Li²⁺ in a spherical cavity with a screening cloud: hypervirial bounds

In atomic units, H = −½∇² − 3/r + 3 − r² acts in the 3D continuum region r < 1, with ψ = 0 at r = 1. The terms after the first two are the potential of a uniform cloud of charge −2 that fills the ball. Use moments of the density to locate E, the second level with ℓ = 0, and its force on the wall at r = R = 1, meaning −∂E/∂R at fixed potential. Levels are counted within that sector.

Bounds, including intermediate ones, are rounded outwards (lower ones down, upper ones up). Gaps come from the printed numbers.

With r = x and e = 2E, u = r × (radial function) obeys −u″ + Qu = eu, where Q = −6/x + 6 − 2x². Let ∫u² dx = 1 and w = u′(1)². For g(0) = 0, the commutator with g∂ + ∂g gives ⟨Dg⟩ = g(1)w, where Dg = ½g‴ + 2(e − Q)g′ − Q′g. So
  g = x: w = 2e + 6⟨1/x⟩ − 12 + 8⟨x²⟩
  g = x²: w = 4e⟨x⟩ + 18 − 24⟨x⟩ + 12⟨x³⟩
  g = x³: w = 6e⟨x²⟩ + 3 + 30⟨x⟩ − 36⟨x²⟩ + 16⟨x⁴⟩
  g = x⁴: w = 8e⟨x³⟩ + 12⟨x⟩ + 42⟨x²⟩ − 48⟨x³⟩ + 20⟨x⁵⟩
  g = x⁵: w = 10e⟨x⁴⟩ + 30⟨x²⟩ + 54⟨x³⟩ − 60⟨x⁴⟩ + 24⟨x⁶⟩
  g = x⁶: w = 12e⟨x⁵⟩ + 60⟨x³⟩ + 66⟨x⁴⟩ − 72⟨x⁵⟩ + 28⟨x⁷⟩
  g = x⁷: w = 14e⟨x⁶⟩ + 105⟨x⁴⟩ + 78⟨x⁵⟩ − 84⟨x⁶⟩ + 32⟨x⁸⟩
  g = x⁸: w = 16e⟨x⁷⟩ + 168⟨x⁵⟩ + 90⟨x⁶⟩ − 96⟨x⁷⟩ + 36⟨x⁹⟩
If Dg > 0 inside and g(1) ≤ 0, the two sides have opposite signs, so no level has that e. Dg is linear in e, so checking two energies excludes all between. The windows below are placed knowing the levels, from local-energy bounds.

g = x − 56x² + 309x³ − 673x⁴ + 729x⁵ − 402x⁶ + 92x⁷ has g(1) = 0 and
  x·Dg = e(2x − 224x² + 1854x³ − 5384x⁴ + 7290x⁵ − 4824x⁶ + 1288x⁷) + 6 − 93x + 2538x² − 17512x³ + 46878x⁴ − 55668x⁵ + 22660x⁶ + 9768x⁷ − 11256x⁸ + 2944x⁹.
At e = 5 that is 6 − 83x + 1418x² − 8242x³ + 19958x⁴ − 19218x⁵ − 1460x⁶ + 16208x⁷ − 11256x⁸ + 2944x⁹, which stays above 0.15 on 0 < x < 1, coming closest near x = 0.43.
At e = 10 that is 6 − 73x + 298x² + 1028x³ − 6962x⁴ + 17232x⁵ − 25580x⁶ + 22648x⁷ − 11256x⁸ + 2944x⁹, which stays above 2.1 on 0 < x < 1, coming closest near x = 0.10.
This excludes 5 ≤ e ≤ 10.

g = x − 27x² + 129x³ − 232x⁴ + 179x⁵ − 50x⁶ has g(1) = 0 and
  x·Dg = e(2x − 108x² + 774x³ − 1856x⁴ + 1790x⁵ − 600x⁶) + 6 − 111x + 1734x² − 9010x³ + 17478x⁴ − 11976x⁵ − 1040x⁶ + 4296x⁷ − 1400x⁸.
At e = 13 that is 6 − 85x + 330x² + 1052x³ − 6650x⁴ + 11294x⁵ − 8840x⁶ + 4296x⁷ − 1400x⁸, which stays above 1.2 on 0 < x < 1, coming closest near x = 0.11.
At e = 15 that is 6 − 81x + 114x² + 2600x³ − 10362x⁴ + 14874x⁵ − 10040x⁶ + 4296x⁷ − 1400x⁸, which stays above 0.31 on 0 < x < 1, coming closest near x = 0.67.
This excludes 13 ≤ e ≤ 15.

g = −4x² + 26x³ + 5x⁴ − 436x⁵ + 1476x⁶ − 2323x⁷ + 1966x⁸ − 867x⁹ + 157x¹⁰ has g(1) = 0 and
  x·Dg = e(−16x² + 156x³ + 40x⁴ − 4360x⁵ + 17712x⁶ − 32522x⁷ + 31456x⁸ − 15606x⁹ + 3140x¹⁰) + 6x + 936x² − 13806x³ + 64728x⁴ − 119923x⁵ + 42922x⁶ + 143124x⁷ − 179322x⁸ + 37198x⁹ + 51936x¹⁰ − 34680x¹¹ + 6908x¹².
At e = 39 that is 6x + 312x² − 7722x³ + 66288x⁴ − 289963x⁵ + 733690x⁶ − 1125234x⁷ + 1047462x⁸ − 571436x⁹ + 174396x¹⁰ − 34680x¹¹ + 6908x¹², which stays above 0.29x on 0 < x < 1, coming closest near x = 0.17.
At e = 44 that is 6x + 232x² − 6942x³ + 66488x⁴ − 311763x⁵ + 822250x⁶ − 1287844x⁷ + 1204742x⁸ − 649466x⁹ + 190096x¹⁰ − 34680x¹¹ + 6908x¹², which stays above 0.68x on 0 < x < 1, coming closest near x = 0.47.
This excludes 39 ≤ e ≤ 44.

Local-energy bounds show that the second level is the only one between e = 15 and 39, with the next Δ ≈ 47.2 higher. For each degree of g, linear programs extend chains of excluded windows inwards from those two values until the steps become small, each aimed part of the way to the known level and checked exactly. On what is left, any g with g(1) = 1 puts w between the extremes of Dg.
degree | new windows | e ≥ | e ≤ | gap/Δ | w ≥ | w ≤ | seconds
4 | 0 | 15 | 39 | 0.51 | – | – | 0.05
6 | 2 | 16 | 39 | 0.49 | 42 | 92 | 0.1
8 | 5 | 23 | 39 | 0.34 | 57 | 91 | 0.2
10 | 8 | 24.3 | 30.6 | 0.13 | 59 | 73 | 0.3
12 | 18 | 24.6 | 26.3 | 0.036 | 59.7 | 63.4 | 0.8
14 | 11 | 24.8 | 26.0 | 0.025 | 60.3 | 62.7 | 0.7
16 | 11 | 25.06 | 25.76 | 0.015 | 60.7 | 62.3 | 0.9
The best of these give 12.53 ≤ E ≤ 12.88, and the force w/(2R³) = w/2 lies between 30.35 and 31.15.

The eigenfunction has e ≈ 25.32, ⟨1/x⟩ ≈ 3.316, ⟨x⟩ ≈ 0.5220 and ⟨x²⟩ ≈ 0.3425 (uncertified), so the first relation reads w ≈ 50.64 + 19.90 − 12.00 + 2.74 ≈ 61.3.